Casimir inequalities for the spin-(1, 3/2) Heisenberg ladder with unequal diagonals

Each cell n ∈ ℤ has spins aₙ and bₙ of lengths 1 and 3/2 (ħ = 1), and

H = Σₙ [4 (aₙ·aₙ₊₁ + bₙ·bₙ₊₁) + 3 aₙ·bₙ + 2 aₙ·bₙ₊₁ − 3 bₙ·aₙ₊₁].

Bound the ground-state energy per cell, e, in exact rationals by adding angular momenta.

Bounds and percentage ranges are rounded outwards (lower ends down, upper ends up), but a fraction's decimal after ≈ is rounded to the nearest. The gap and percentages come from the printed bounds.

Averaged over n, let x = ⟨aₙ·aₙ₊₁⟩, y = ⟨bₙ·bₙ₊₁⟩, z = ⟨aₙ·bₙ⟩, u = ⟨aₙ·bₙ₊₁⟩ and v = ⟨bₙ·aₙ₊₁⟩, so that e = 4x + 4y + 3z + 2u − 3v. A block here is two groups of spins, with one coupling inside each and one between them. The pairs in a group of total length A add up to [A(A + 1) − Σs(s + 1)]/2, and groups of lengths A ≥ B have a scalar product in [−B(A + 1), AB]. A block's lowest level is a linear inequality on the means, and a linear program combines these.

Single bonds give x ≥ −2, y ≥ −15/4, z ≥ −5/2, u ≥ −5/2 and v ≤ 3/2, so e ≥ −8 − 15 − 15/2 − 5 − 9/2 = −40.

Blocks of three spins:
- a₂·(a₁ + a₃) ≥ −1×(2 + 1), so x ≥ −3/2 (the last optimum had −2).
- With a₁ + a₂ of length 0, 1 or 2, 2 b₂·(a₁ + a₂) + 5 a₁·a₂ is at least 0 − 10 = −10, −5 − 5 = −10 or −9 + 5 = −4, so 5x + 2z + 2u ≥ −10 (was −20).
- b₂·(b₁ + b₃) ≥ −3/2×(3 + 1), so y ≥ −3 (was −15/4).
- With a₁ + b₂ of length ½, 3/2 or 5/2, 5 b₁·(a₁ + b₂) + 3 a₁·b₂ is at least −25/4 − 15/2 = −55/4, −75/4 − 3 = −87/4 or −105/4 + 9/2 = −87/4, so 5y + 5z + 3u ≥ −87/4 (was −155/4).
Then e = (11/4)x + (1/4)(5x + 2z + 2u) + (3/2)y + (1/2)(5y + 5z + 3u) − 3v ≥ −33/8 − 5/2 − 9/2 − 87/8 − 9/2 = −53/2 = −26.5. An optimal point is x = −3/2, y = −3, z = −3/2, u = 1/4, v = 3/2.

Blocks of four spins:
- With b₁ + a₂ + b₂ of length 0, 1, 2, 3 or 4, 2 a₁·(b₁ + a₂ + b₂) + b₁·a₂ + b₁·b₂ + a₂·b₂ is at least −19/4, −31/4, −31/4, −27/4 or −19/4, so 2x + y + 3z + 2u + v ≥ −31/4 (was −17/2).
Then e = 2x + (2x + y + 3z + 2u + v) + 3y − 4v ≥ −3 − 31/4 − 9 − 6 = −103/4 = −25.75. An optimal point is x = −3/2, y = −3, z = −5/4, u = 1/4, v = 3/2. Such blocks of five or six gain nothing in x, y, z, u and v alone.

Bring in the uncoupled p = ⟨bₙ·bₙ₊₂⟩, which must cancel in the end:
- With b₁ + a₂ + b₃ of length 0, 1, 2, 3 or 4, 8 b₂·(b₁ + a₂ + b₃) + 3 (b₁·a₂ + b₁·b₃ + a₂·b₃) is at least −57/4, −125/4, −165/4, −177/4 or −177/4, so 16y + 8z + 3u + 3v + 3p ≥ −177/4.
- With a₂ + b₃ of length ½, 3/2 or 5/2, −5 b₁·(a₂ + b₃) + 3 a₂·b₃ is at least −15/4 − 15/2 = −45/4, −45/4 − 3 = −57/4 or −75/4 + 9/2 = −57/4, so 3u − 5v − 5p ≥ −57/4.
Then e = (41/16)x + (1/4)(2x + y + 3z + 2u + v) + (3/16)(5x + 2z + 2u) + (15/64)(16y + 8z + 3u + 3v + 3p) + (9/64)(3u − 5v − 5p) − (13/4)v ≥ −123/32 − 31/16 − 15/8 − 2655/256 − 513/256 − 39/8 = −797/32 ≈ −24.9063. An optimal point is x = −3/2, y = −87/32, z = −33/32, u = −7/32, v = 3/2, p = 39/32.

Bring in the uncoupled q = ⟨aₙ·aₙ₊₂⟩, which must cancel in the end:
- With a₁ + b₂ + a₃ of length ½, 3/2, 5/2 or 7/2, 7 a₂·(a₁ + b₂ + a₃) + 2 (a₁·b₂ + a₁·a₃ + b₂·a₃) is at least −7 − 7 = −14, −35/2 − 4 = −43/2, −49/2 + 1 = −47/2 or −63/2 + 8 = −47/2, so 14x + 7z + 2u + 2v + 2q ≥ −47/2.
- With a₂ + a₃ of length 0, 1 or 2, 2 (a₂ + a₃)·(a₁ + b₃ + a₄) + 9 a₂·a₃ is at least 0 − 18 = −18, −9 − 9 = −18 or −18 + 9 = −9, so 13x + 2z + 2u + 4q ≥ −18.
- With a₁ + a₃ of length 0, 1 or 2, 2 a₂·(a₁ + a₃) + a₁·a₃ is at least 0 − 2 = −2, −4 − 1 = −5 or −6 + 1 = −5, so 4x + q ≥ −5.
- With a₁ + b₂ of length ½, 3/2 or 5/2, −5 a₃·(a₁ + b₂) + 2 a₁·b₂ is at least −5/2 − 5 = −15/2, −15/2 − 2 = −19/2 or −25/2 + 3 = −19/2, so 2u − 5v − 5q ≥ −19/2.
Then e = (15/133)(14x + 7z + 2u + 2v + 2q) + (2/19)(13x + 2z + 2u + 4q) + (5/19)(4x + q) + (1/4)(16y + 8z + 3u + 3v + 3p) + (3/20)(3u − 5v − 5p) + (121/665)(2u − 5v − 5q) − (44/19)v ≥ −705/266 − 36/19 − 25/19 − 177/16 − 171/80 − 121/70 − 66/19 = −461/19 ≈ −24.2632. An optimal point is x = −26/19, y = −52/19, z = −47/38, u = 7/38, v = 3/2, p = 111/76, q = 9/19.

All two-group blocks of up to six among seven consecutive spins (ordered a₁, b₁, a₂, …), with 12 unknowns, give e ≥ −24.0349 from 11 inequalities, a separate certificate that is not printed. The uncoupled p and q were picked with hindsight, by trying subsets of the means in this program's certificate.

From above, take products of blocks in which two groups at full length are coupled to their least total spin. The projection theorem gives the moments, and a bond between blocks has their product. Periods of 1, 2, 3 and 4 cells were searched.
- Single spins, repeated every two cells: point a₁, b₂ up and b₁, a₂ down. Then x = −1, y = −9/4, z = −3/2, u = 3/2 and v = 3/2, so e ≤ −19.
- Pairs: nothing lower was found.
- Up to four spins, repeated every four cells: couple a₁ + b₂ + a₃ (spin 7/2) with a₂ to total spin 5/2, pointing up, so that, for example, ⟨a₂·b₂⟩ = −27/14, ⟨a₁·a₂⟩ = −9/7, ⟨bᶻ₂⟩ = 135/98, ⟨aᶻ₁⟩ = 45/49 and ⟨aᶻ₂⟩ = −5/7; couple b₃ + a₄ + b₅ (spin 4) with b₄ to total spin 5/2, pointing down, so that, for example, ⟨a₄·b₄⟩ = −15/8, ⟨b₃·b₄⟩ = −45/16, ⟨aᶻ₄⟩ = −25/28, ⟨bᶻ₃⟩ = −75/56 and ⟨bᶻ₄⟩ = 15/14. Then x = (−2×9/7 − 2×1125/1372)/4 = −2889/2744, y = (−2×10125/5488 − 2×45/16)/4 = −3195/1372, z = (−2×3375/2744 − 27/14 − 15/8)/4 = −17187/10976, u = (2×3/2 + 375/392 + 675/686)/4 = 13557/10976 and v = (375/392 + 2×3/2 + 675/686)/4 = 13557/10976, so e ≤ −106791/5488 ≈ −19.4590.

Numerically, locally translation-invariant density matrices on 7 spins certify e ≥ −23.090 (2 s for the best cluster tried), and a matrix-product state of bond dimension 32 certifies e ≤ −22.526 (2 s). The gap between the rational bounds −24.0349 (from all two-group blocks) and −106791/5488 is 4.58, about 20% of |e| ≈ 22.526. By the numerical bounds, the rational lower bound's own error is 20 to 33% of that gap.

The matrix-product state has x = −1.230, y = −2.652, z = −1.712, u = 1.233, v = 1.443, p = 1.810 and q = 0.788 (uncertified). Its excess over −461/19, which includes its own error, is the sum of each inequality's slack times its multiplier:

inequality | slack | multiplier | product
14x + 7z + 2u + 2v + 2q ≥ −47/2 | 1.224 | 15/133 | 0.138
13x + 2z + 2u + 4q ≥ −18 | 4.204 | 2/19 | 0.443
4x + q ≥ −5 | 0.868 | 5/19 | 0.228
16y + 8z + 3u + 3v + 3p ≥ −177/4 | 1.580 | 1/4 | 0.395
3u − 5v − 5p ≥ −57/4 | 1.684 | 3/20 | 0.253
2u − 5v − 5q ≥ −19/2 | 0.811 | 121/665 | 0.148
v ≤ 3/2 | 0.057 | 44/19 | 0.132

These products, from the rounded means, add up to 1.737.